Order of two Bloch levels at X in an orthorhombic lattice with space group Pnnn

A particle in the infinite continuum has H = −∇² + V, with

V = 0.5 C₁ − 0.5 C₂ − 0.6 C₃
C₁ = sin x sin z
C₂ = sin y sin z
C₃ = cos x cos y cos z

The coordinates are the phases bᵢ·r of the cell's reciprocal basis, so ∇² = ∂x² + 1.5∂y² + 0.5∂z², with energies in units of ħ²b₁²/2m. Reciprocal vectors G = (h, j, l) have integer entries, and |G|² = h² + 1.5j² + 0.5l².

At Bloch vector k = (1/2, 0, 0), sector A is even under (x, y, z) → (−x, −y, −z), and odd under (−x, y + π, z + π). Sector B is odd under (−x + π, y, −z + π) and (−x + π, −y + π, z). Bound their lowest levels, E_A and E_B, and Δ = E_B − E_A.

Bounds are rounded outwards (lower ones down, upper ones up), and each term in a sum's upper bound is rounded up. Percentages, and bounds on Δ for this V, come from the printed numbers.

Term by term V ≥ −(0.5×1 + 0.5×1 + 0.6×1) = −1.6, and subdividing the cell proves V ≥ v = −1.01.

Sector A has symmetrized waves of kinetic energy 0.75, 1.75, 2.25, …, of which nine are needed.

function | kinetic energy t | mean square
f₁ = cos(x/2) cos z | 0.75 | 1/4
f₂ = cos(x/2) cos y | 1.75 | 1/4
f₃ = sin(x/2) sin 2z | 2.25 | 1/4
f₄ = cos(3x/2) cos y | 3.75 | 1/4
f₅ = cos(x/2) cos(y + 2z) | 3.75 | 1/4
f₆ = cos(x/2) cos(y − 2z) | 3.75 | 1/4
f₇ = sin(3x/2) sin 2z | 4.25 | 1/4
f₈ = cos(3x/2) cos(y + 2z) | 5.75 | 1/4
f₉ = cos(3x/2) cos(y − 2z) | 5.75 | 1/4

C₁f₁ = (1/4) f₃ + (1/4) f₇
C₂f₁ = −(1/4) f₅ + (1/4) f₆
C₃f₁ = (1/4) f₂ + (1/4) f₄ + (1/8) f₅ + (1/8) f₆ + (1/8) f₈ + (1/8) f₉
Vf₁ = −0.15 f₂ + 0.125 f₃ − 0.15 f₄ + 0.05 f₅ − 0.2 f₆ + 0.125 f₇ − 0.075 f₈ − 0.075 f₉

So f₁ has energy θ = 0.75, and squared couplings (after normalization) w₂ = 0.15² = 0.0225, w₃ = 0.125² = 0.015625, w₄ = 0.15² = 0.0225, w₅ = 0.05² = 0.0025, w₆ = 0.2² = 0.04, w₇ = 0.125² = 0.015625, w₈ = 0.075² = 0.005625 and w₉ = 0.075² = 0.005625. W = V − v is nonnegative with mean 1.01 in f₁, so Cauchy–Schwarz gives W ≥ |Wf₁⟩⟨Wf₁|/⟨f₁, Wf₁⟩ (Aronszajn). This rank-one term lifts the lowest level of −∇² + v from −0.26 to at least E, for any E between that and the next level, 0.74, at which Σ w/(t + v − E) ≤ 1.01²/(E + 0.26) − 1.01. At E = 0.57 the left side is 0.0225/0.17 + 0.015625/0.67 + 0.065/2.17 + 0.015625/2.67 + 0.01125/4.17 ≤ 0.133 + 0.024 + 0.030 + 0.006 + 0.003 = 0.196 and the right is at least 0.219, so E_A ≥ 0.57. V averages 0 in f₂, so f₁ + u f₂ has energy (0.75 − 0.3 u + 1.75 u²)/(1 + u²), and u = 0.15 gives E_A ≤ 0.73.

Sector B starts at t = 0.25, 0.75, 1.75, …, of which seven are needed.

function | t | mean square
g₁ = cos(x/2) − sin(x/2) | 0.25 | 1
g₂ = cos(x/2) sin z − sin(x/2) sin z | 0.75 | 1/2
g₃ = cos(x/2) cos(y + z) + sin(x/2) cos(y − z) | 2.25 | 1/2
g₄ = sin(x/2) cos(y + z) + cos(x/2) cos(y − z) | 2.25 | 1/2
g₅ = cos(3x/2) sin z + sin(3x/2) sin z | 2.75 | 1/2
g₆ = cos(3x/2) cos(y + z) − sin(3x/2) cos(y − z) | 4.25 | 1/2
g₇ = sin(3x/2) cos(y + z) − cos(3x/2) cos(y − z) | 4.25 | 1/2

C₁g₁ = −(1/2) g₂ + (1/2) g₅
C₂g₁ = −(1/2) g₃ + (1/2) g₄
C₃g₁ = (1/4) g₃ + (1/4) g₄ + (1/4) g₆ − (1/4) g₇
Vg₁ = −0.25 g₂ + 0.1 g₃ − 0.4 g₄ + 0.25 g₅ − 0.15 g₆ + 0.15 g₇

Here θ = 0.25, and w₂ = 0.25²/2 = 0.03125, w₃ = 0.1²/2 = 0.005, w₄ = 0.4²/2 = 0.08, w₅ = 0.25²/2 = 0.03125, w₆ = 0.15²/2 = 0.01125 and w₇ = 0.15²/2 = 0.01125. Now W has mean 1.01, and E = −0.29 lies between −0.76 and −0.26. The sum is 0.03125/0.03 + 0.085/1.53 + 0.03125/2.03 + 0.0225/3.53 ≤ 1.042 + 0.056 + 0.016 + 0.007 = 1.121, against 1.01²/0.47 − 1.01 ≥ 1.16, so E_B ≥ −0.29. V averages 0 in g₂, so g₁ + u g₂ has energy (0.25 − 0.25 u + 0.375 u²)/(1 + 0.5 u²), and u = 0.45 gives E_B ≤ 0.20.

So far −1.02 ≤ Δ ≤ −0.37, which already puts B lower. Now let P project on a sector's n functions of least kinetic energy, listed above or not. Ritz's upper bound ignores the rest. Schur's lower bound keeps the couplings to them, but lowers V to −1.01 among them. Aronszajn's lowers W = V + 1.01 ≥ 0 to WP(PWP)⁻¹PW, and also bounds the second level, which Temple's inequality needs.

sector | n | Ritz (upper) | Schur | Aronszajn | Temple | (upper − best lower)/splitting | time
A | 1 | 0.75 | 0.56 | 0.58 | −0.42 | 30% | 5 ms
A | 5 | 0.718 | 0.677 | 0.679 | 0.608 | 7.0% | 6 ms
A | 12 | 0.6924 | 0.6889 | 0.6889 | 0.6776 | 0.63% | 7 ms
A | 32 | 0.689706 | 0.689604 | 0.689605 | 0.688866 | 0.018% | 8 ms
A | 77 | 0.68961610 | 0.68961583 | 0.68961583 | 0.68961203 | 4.8×10⁻⁵% | 19 ms
B | 1 | 0.25 | −0.33 | −0.29 | no bound | 97% | 4 ms
B | 3 | 0.190 | 0.089 | 0.100 | −0.113 | 16% | 5 ms
B | 7 | 0.149 | 0.121 | 0.122 | 0.039 | 4.8% | 5 ms
B | 17 | 0.13052 | 0.13023 | 0.13024 | 0.12719 | 0.050% | 6 ms
B | 41 | 0.130291 | 0.130264 | 0.130264 | 0.129854 | 0.0048% | 10 ms
B | 92 | 0.13026674 | 0.13026667 | 0.13026667 | 0.13026493 | 1.3×10⁻⁵% | 25 ms

Hence −0.55934943 ≤ Δ ≤ −0.55934909, and B is lower. Among all the levels at this k (uncertified), E_A is shared by bands 3 and 4 and E_B is shared by bands 1 and 2.

First-order perturbation theory gives Δ = −0.5. Second order gives 0.75 − 0.0225/1 − 0.015625/1.5 − 0.065/3 − 0.015625/3.5 − 0.01125/5 ≈ 0.68870 for A, which is provably too low, by about 0.16% of |Δ|. For B it gives 0.25 − 0.03125/0.5 − 0.085/2 − 0.03125/2.5 − 0.0225/4 ≈ 0.12688, which is provably too low, by about 0.61% of |Δ|.

With λV in place of V, the two unrounded second-order sums predict Δ ≈ −0.5 − 0.06183 λ².

λ | predicted | certified Δ
−1 | −0.562 | [−0.560, −0.559]
0.25 | −0.504 | [−0.504, −0.503]
0.5 | −0.515 | [−0.516, −0.515]
1 | −0.562 | [−0.560, −0.559]
2 | −0.747 | [−0.713, −0.712]
4 | −1.49 | [−1.14, −1.13]